Three-index conditions on a few orbitals: the pentazolate ion (N₅⁻), (6e, 5o)

The model geometry is planar D5h, with these bond lengths in Å: N1–N2, N1–N5, N2–N3, N3–N4, N4–N5 1.31. H is the Coulomb Hamiltonian of 6 electrons in the 5 natural orbitals of a ¹A₁ CASSCF/def2-SVP solution, with 15 inner orbitals (9 a₁, 6 b₂) kept full. This finite model is defined by its integrals in double precision, and its lower bounds say nothing about the continuum.

Orbitals (C2v labels; main atomic weights):
1 (b₁): π(N–N); N 2p 100%
2 (a₂): π(N2–N3, N4–N5); N2/N5 2p 72%, N3/N4 2p 27%
3 (b₁): π(N–N); N3/N4 2p 52%, N1 2p 40%
4 (a₂): π*(N–N); N3/N4 2p 72%, N2/N5 2p 28%
5 (b₁): π*(N1–N2, N1–N5); N2/N5 2p 52%, N1 2p 40%

The determinant Φ with occupations |22200⟩ lies at −271.9581 hartree. E is H's lowest singlet eigenvalue, in millihartree (mEh) from there, and −E will be called the correlation energy. On which orbitals must T1 and T2′ be imposed to mend the DQG lower bound?

Energy bounds are rounded outwards (lower ones down, upper ones up). The gaps and percentages that follow come from the printed numbers.

⟨H⟩ is linear in the one- and two-electron density matrices (the moments), so its minimum under conditions that every state obeys is a lower bound, here certified in interval arithmetic. The minimizing moments are called the optimum. With annihilators a, occupations n = a†a and their total N, ⟨B†B⟩ ≥ 0 for any linear combination B of monomials aa (D), a†a† (Q) or a†a (G). For aaa (T1) or a†aa (T2), the three-electron terms cancel in ⟨B†B + BB†⟩ ≥ 0. T2′ is ⟨B†B + CC†⟩ ≥ 0, where C is of type a†aa and B adds single annihilators to it. The moments are spin-invariant, and obey the sum rules ⟨X(N − 6)⟩ = ⟨XS_z⟩ = 0 for X = 1 or a†a.

Full CI (28 ¹A₁ functions) gives a state Ψ with the leading weights |22200⟩ 0.926, |11211⟩ 0.012, |21111⟩ 0.0095, |20220⟩ 0.0086, |20202⟩ 0.0086, |22020⟩ 0.0086 and occupations 1.966, 1.942, 1.942, 0.075, 0.075. Ψ proves E ≤ −68.5609 and is numerically exact, so a lower bound's gap to that is its own slack. DQG gives E ≥ −74.48 in 0.03 s, a gap of 5.9191 mEh, or 8.6% of the correlation energy.

Restricted to k orbitals, T1 and T2′ are matrices with one row for each operator, or k(2k² − k + 1) spin-adapted rows. The DQG optimum, with (uncertified) occupations 1.960, 1.930, 1.930, 0.090, 0.090, violates them by over 10⁻⁵ on 0 of the 10 pairs, 2 of the 10 triples and 5 of the 5 quadruples of orbitals. An eigenvalue is the least value of a condition's mean square over B with coefficients of norm 1. Each line below adds the conditions on one of the most violated sets to DQG, or on all sets of a size at once, as separate matrices.
orbitals | rows | lowest eigenvalue | E ≥ | DQG gap closed
{1,3,5} | 48 | −0.0034 | −74.16 | 5.4%
{1,3,4} | 48 | −0.0026 | −74.29 | 3.2%
{1,3,4,5} | 116 | −0.0069 | −73.58 | 15%
{1,2,4,5} | 116 | −0.0068 | −73.59 | 15%
{2,3,4,5} | 116 | −0.0048 | −73.49 | 17%
{1,2,3,4} | 116 | −0.0041 | −73.32 | 20%
all pairs | 140 | – | −74.48 | 0%
all triples | 480 | – | −73.82 | 11%
all quadruples | 580 | – | −71.79 | 45%

Now grow the best of those quadruples, 1 [π(N–N)], 2 [π(N2–N3, N4–N5)], 3 [π(N–N)] and 4 [π*(N–N)], by adding each time the orbital that exposes the lowest eigenvalue. The DQG optimum violates T2′ on the set. Take B₁ = a†₁↓a₄↑a₃↑ and B₂ = a†₃↓a₄↑a₃↑ (braces are anticommutators).
rounded mean of | Ψ | DQG
{B₁†, B₁} = (1−n₁↓)n₃↑n₄↑ + n₁↓(1−n₃↑)(1−n₄↑) = n₁↓ − n₁↓n₃↑ − n₁↓n₄↑ + n₃↑n₄↑ | 0.01496 | 0.01331
{B₂†, B₂} = n₃↑(1−n₃↓)n₄↑ + (1−n₃↑)n₃↓(1−n₄↑) | 0.00755 | 0.00666
{B₁†, B₂} = −[n₃↑n₄↑ − (1−n₃↑)(1−n₄↑)]a†₃↓a₁↓ = (1 − n₃↑ − n₄↑)a†₃↓a₁↓ | 0.00927 | 0.00982
In the last column the cross term's size exceeds the Cauchy–Schwarz limit √(0.01331×0.00666) = 0.00942. For B = 2B₁ − 3B₂, ⟨B†B + BB†⟩ = 4×0.01331 + 9×0.00666 − 12×0.00982 = −0.00466, against 0.01655 in Ψ. With 116 rows on {1,2,3,4} (0.06 s), E ≥ −73.32: 20% of the DQG gap is closed.

Orbital 5 [π*(N1–N2, N1–N5)] comes last. The previous optimum violates T1 on the enlarged set. Take B₁ = a₃↑a₂↑a₁↓, B₂ = a₃↓a₂↑a₁↑, B₃ = a₄↓a₄↑a₂↑ and B₄ = a₅↓a₅↑a₂↑.
rounded mean of | Ψ | optimum
{B₁†, B₁} = n₁↓n₂↑n₃↑ + (1−n₁↓)(1−n₂↑)(1−n₃↑) = 1 − n₁↓ − n₂↑ − n₃↑ + n₁↓n₂↑ + n₁↓n₃↑ + n₂↑n₃↑ | 0.9414 | 0.9353
{B₂†, B₂} = n₁↑n₂↑n₃↓ + (1−n₁↑)(1−n₂↑)(1−n₃↓) | 0.9338 | 0.9277
{B₃†, B₃} = n₂↑n₄↑n₄↓ + (1−n₂↑)(1−n₄↑)(1−n₄↓) | 0.0258 | 0.0273
{B₄†, B₄} = n₂↑n₅↑n₅↓ + (1−n₂↑)(1−n₅↑)(1−n₅↓) | 0.0258 | 0.0256
{B₁†, B₂} = [n₂↑ + (1−n₂↑)]a†₁↓a†₃↑a₃↓a₁↑ = a†₁↓a†₃↑a₃↓a₁↑ | −0.0060 | −0.0063
{B₁†, B₃} = −[n₂↑ + (1−n₂↑)]a†₁↓a†₃↑a₄↓a₄↑ = −a†₁↓a†₃↑a₄↓a₄↑ | −0.0533 | −0.0580
{B₁†, B₄} = −[n₂↑ + (1−n₂↑)]a†₁↓a†₃↑a₅↓a₅↑ = −a†₁↓a†₃↑a₅↓a₅↑ | 0.0533 | 0.0557
{B₂†, B₃} = −[n₂↑ + (1−n₂↑)]a†₁↑a†₃↓a₄↓a₄↑ = −a†₁↑a†₃↓a₄↓a₄↑ | 0.0533 | 0.0580
{B₂†, B₄} = −[n₂↑ + (1−n₂↑)]a†₁↑a†₃↓a₅↓a₅↑ = −a†₁↑a†₃↓a₅↓a₅↑ | −0.0533 | −0.0557
{B₃†, B₄} = [n₂↑ + (1−n₂↑)]a†₄↑a†₄↓a₅↓a₅↑ = a†₄↑a†₄↓a₅↓a₅↑ | 0.0137 | 0.0140
For B = B₁ − B₂ + 7B₃ − 7B₄, the last column gives ⟨B†B + BB†⟩ = 0.9353 + 0.9277 + 49×0.0273 + 49×0.0256 + 2×0.0063 − 14×0.0580 − 14×0.0557 − 14×0.0580 − 14×0.0557 − 98×0.0140 = −0.0879, against 0.0882 in Ψ.
The previous optimum violates T2′ on the enlarged set. Take B₁ = a†₁↓a₅↑a₃↑, B₂ = a†₅↓a₅↑a₃↑ and B₃ = a†₃↓a₅↑a₃↑.
rounded mean of | Ψ | optimum
{B₁†, B₁} = (1−n₁↓)n₃↑n₅↑ + n₁↓(1−n₃↑)(1−n₅↑) = n₁↓ − n₁↓n₃↑ − n₁↓n₅↑ + n₃↑n₅↑ | 0.0150 | 0.0152
{B₂†, B₂} = n₃↑n₅↑(1−n₅↓) + (1−n₃↑)(1−n₅↑)n₅↓ | 0.0076 | 0.0073
{B₃†, B₃} = n₃↑(1−n₃↓)n₅↑ + (1−n₃↑)n₃↓(1−n₅↑) | 0.0076 | 0.0072
{B₁†, B₂} = −[n₃↑n₅↑ − (1−n₃↑)(1−n₅↑)]a†₅↓a₁↓ = (1 − n₃↑ − n₅↑)a†₅↓a₁↓ | −0.0001 | 0.0014
{B₁†, B₃} = −[n₃↑n₅↑ − (1−n₃↑)(1−n₅↑)]a†₃↓a₁↓ = (1 − n₃↑ − n₅↑)a†₃↓a₁↓ | −0.0093 | −0.0094
{B₂†, B₃} = −[n₃↑n₅↑ − (1−n₃↑)(1−n₅↑)]a†₃↓a₅↓ = (1 − n₃↑ − n₅↑)a†₃↓a₅↓ | 0.0001 | 0.0038
For B = B₁ − B₂ + 2B₃, the last column gives ⟨B†B + BB†⟩ = 0.0152 + 0.0073 + 4×0.0072 − 2×0.0014 − 4×0.0094 − 4×0.0038 = −0.0043, against 0.0156 in Ψ. With 230 rows on {1,2,3,4,5} (0.1 s), E ≥ −68.6405: 99% of the DQG gap is closed, and 0.0796 mEh (0.12% of the correlation energy) is left.

Leaving one orbital out loses part of the full gain, from DQG to T1 and T2′ on all orbitals:
orbital | occupation in Ψ | E ≥ | share of the full gain lost
1 [π(N–N)] | 1.966 | −73.49 | 83%
2 [π(N2–N3, N4–N5)] | 1.942 | −73.58 | 85%
3 [π(N–N)] | 1.942 | −73.59 | 85%
4 [π*(N–N)] | 0.075 | −73.30 | 80%
5 [π*(N1–N2, N1–N5)] | 0.075 | −73.32 | 80%